Orientation of chlorosilane in 50 kV/cm and 400 GW/cm²

Treat chlorosilane (SMILES [SiH3]Cl) as a rigid symmetric top with B = 6.484 GHz. A static field of 50 kV/cm acts on its dipole of 1.43 D, and a nonresonant laser of 400 GW/cm², polarized along that field, acts on its polarizability anisotropy of 1.6 Å³ (B3LYP/def2-SVPD). The coupling is 0.5034 GHz per D·kV/cm and 0.3163 GHz per Å³·GW/cm². In units of B, rounded, with constants dropped and nuclear spin ignored,

H = J² − 5.55 cos θ − 31.2 cos²θ,

where θ is the angle between axis and field. The angular momentum J has projection M = 1 on the field and K = −2 on the axis. Bound the lowest energy E in this sector, and its ⟨cos θ⟩. All claims are about this model, not about experiment.

Bounds, including derived ones and the tabulated min U and max U, are rounded outwards (lower ones down, upper ones up). Slacks come from the printed numbers.

Put c = cos θ and write the state's θ dependence as (1 − c)^(3/2)(1 + c)^(1/2)f(c). Then H takes f to −(1 − c²)f″ + (2 + 6c)f′ + (6 − 5.55c − 31.2c²)f. Dropping the derivatives gives E ≥ −30.75, from c = 1. The field-free state f = 1 has ⟨c⟩ = −1/3 and ⟨c²⟩ = 5/21, so E ≤ 0.422.

For f = exp(∫W dc) the local energy is

U = 6 − 5.55c − 31.2c² + (2 + 6c)W − (1 − c²)(W′ + W²),

and Barta's inequalities put E between its least and greatest values on [−1, 1]. The least is concave in W, so finding a good polynomial W is a convex problem.

W = 0.9 gives U = 6.99 − 0.15c − 30.39c², with minima −23.3 at c = −1 and −23.6 at c = 1.

W = −0.4 + 3.6c gives U = 1.44 + 2.13c − 18.8c² − 2.88c³ + 12.96c⁴, with minima −5.513 at c = −0.8 and −5.473 at c = 0.91.

W = −1.315 + 4.12c + 1.69c² gives U ≈ −2.4792 + 2.2556c − 9.7805c² − 11.2412c³ + 9.6736c⁴ + 13.9256c⁵ + 2.8561c⁶, with minima −4.670 at c = −1, −4.677 at c = −0.7 and −4.675 at c = 0.65.

In the table, Ritz's upper bound uses a polynomial f of one degree more than W. Degree 25 gives E ≤ −4.55441438, which is 4.98 below the field-free state's energy. Slack is the distance from min U up to that bound, relative to 4.98. The moments are those of the dual optimum, an uncertified distribution on the lowest points of U.

degree of W | min U | slack | max U | Ritz | ⟨c⟩ | ⟨c²⟩ | time
0 | −24 | 390% | 7 | −2.2 | −0.333 | 1.000 | 30 ms
1 | −5.52 | 19% | 1.5 | −3.93 | −0.731 | 0.629 | 50 ms
2 | −4.68 | 2.5% | 5.3 | −4.40 | −0.748 | 0.613 | 70 ms
3 | −4.577 | 0.45% | 34 | −4.531 | −0.735 | 0.609 | 100 ms
5 | −4.5615 | 0.14% | 2.3 | −4.55414 | −0.760 | 0.613 | 200 ms
7 | −4.5565 | 0.042% | −1.8 | −4.5544131 | −0.761 | 0.613 | 300 ms
10 | −4.55457 | 0.0031% | 7 | −4.55441438 | −0.762 | 0.613 | 600 ms

The state of degree 25 has ⟨c⟩ = −0.762 and ⟨c²⟩ = 0.613. Altogether −4.55457 ≤ E ≤ −4.55441438, or about −29.53 GHz for chlorosilane. Barta's lower bound is closer than Ritz's upper one at degree 2 and 3. The constant W = 5.55/6 would make U flat, and the bound exact, if the cos²θ coupling were W² ≈ 0.856 in place of 31.2.

E is concave in the coupling x = 5.55 of cos θ, with slope −⟨cos θ⟩. Lower bounds on either side (each from its own W), with the Ritz bound at x (rounded up), therefore enclose the slope. W of degree 0 gives E ≥ −34 at x = −24.45 and E ≥ −16 at 35.55, so (−34 + 4)/30 ≤ ⟨cos θ⟩ ≤ (−4 + 16)/30, or −1.0 ≤ ⟨cos θ⟩ ≤ 0.4 (one side is trivial). W of degree 1 gives E ≥ −7.8 at x = 2.55 and E ≥ −3.5 at 8.55, so (−7.8 + 4.5)/3 ≤ ⟨cos θ⟩ ≤ (−4.5 + 3.5)/3, or −1.10 ≤ ⟨cos θ⟩ ≤ −0.33 (one side is trivial). W of degree 10 gives E ≥ −4.78335 at x = 5.25 and E ≥ −4.32636 at 5.85, so (−4.78335 + 4.55441)/0.3 ≤ ⟨cos θ⟩ ≤ (−4.55441 + 4.32636)/0.3, or −0.7632 ≤ ⟨cos θ⟩ ≤ −0.7601. The mean dipole of chlorosilane along the field is between −1.0914 and −1.0869 D.

Gaps and ratios use the printed bounds unless stated. Intermediate decimals and uncertified values are each rounded from full precision. The final lower bound is the table's at degree 10.